Local energies of the spin-1 XXZ chain

Each site n ∈ ℤ has a spin Sₙ of length 1 (ħ = 1), and

H = Σₙ [SˣₙSˣₙ₊₁ + SʸₙSʸₙ₊₁ − 0.5 SᶻₙSᶻₙ₊₁].

Bound the ground-state energy per site, e, by Barta's inequality with Jastrow functions.

Bounds are rounded outwards (lower ones down, upper ones and ⟨H⟩ up), but a fraction's decimal after ≈ is rounded to the nearest. Gaps come from the printed bounds.

Turning S₁, S₃, … by π about z leaves no positive off-diagonal element. The ground state is then nonnegative, so for any ψ > 0, e is an average of the local energy Hψ/ψ per site over configurations, and at least its minimum. For spins of length s and z component m, put ψ = φ Π √binomial(2s, s + m). A step from m to m ± 1 then contributes s ∓ m in place of a square root. In patterns, +, 0 and − are m = 1, 0 and −1.

For φ = 1 the local energy is −0.5 on the repeated pattern +, −1 on 0, −1.5 on +−, −5/6 on ++0, −7/6 on ++− and −1.25 on +0+−, and a search of all patterns finds nothing lower than −1.5.

For φ = Πₙ u^((Sᶻₙ)²), lowering Sᶻₙ and raising Sᶻₙ₊₁ multiplies φ by u^(−2Sᶻₙ + 2Sᶻₙ₊₁ + 2) (with the values before the move).

pattern | local energy | at u = 12/11
+ | −0.5 | −0.5000
0 | −u² | −1.1901
+0 | −1 | −1.0000
+− | 0.5 − 2u⁻² | −1.1806
+000 | −0.5 − 0.5u² | −1.0950

Each piece of the local energy depends on at most two consecutive spins, so a configuration is a path through overlapping words, and the lowest is a cycle. The table shows a few, including the lowest from a search of them all, the pattern 0, so e ≥ −144/121 ≈ −1.1901.

A matrix-product state of bond dimension 32 gives e ≤ −1.041. Each row below optimizes one factor for every product of z components of its type and of even degree. The factors printed above were simplified, so a row of the same type can do better. A gap is the distance to −1.041 as a fraction of |e| ≈ 1.041.

products | factors | e ≥ | gap | some lowest patterns | ⟨H⟩ in ψ | time
one site | 1 | −1.187 | 14% | 0, +− | −0.992 | 0.01 s
pairs, distance ≤ 1 | 2 | −1.104 | 6.1% | 0, +−, +−0 | −1.011 | 0.01 s
pairs, distance ≤ 2 | 3 | −1.082 | 3.9% | 0, +−, +−0 | −1.020 | 0.01 s
pairs, distance ≤ 3 | 4 | −1.069 | 2.7% | 0, +−, ++−− | −1.027 | 0.03 s
pairs, distance ≤ 4 | 5 | −1.063 | 2.1% | 0, +−, ++−−0 | not computed | 0.2 s
degree ≤ 4, distance ≤ 2 | 8 | −1.078 | 3.6% | 0, +−, +0− | −1.015 | 0.04 s
degree ≤ 4, distance ≤ 3 | 17 | −1.065 | 2.3% | 0, +−, +0− | −1.022 | 0.2 s

So local energies and that state give −1.063 ≤ e ≤ −1.041. The lower bound comes from the optimized factors of the row “pairs, distance ≤ 4”, by a separate certificate that is not printed. For comparison, locally translation-invariant density matrices on five spins give e ≥ −1.065 (0.3 s).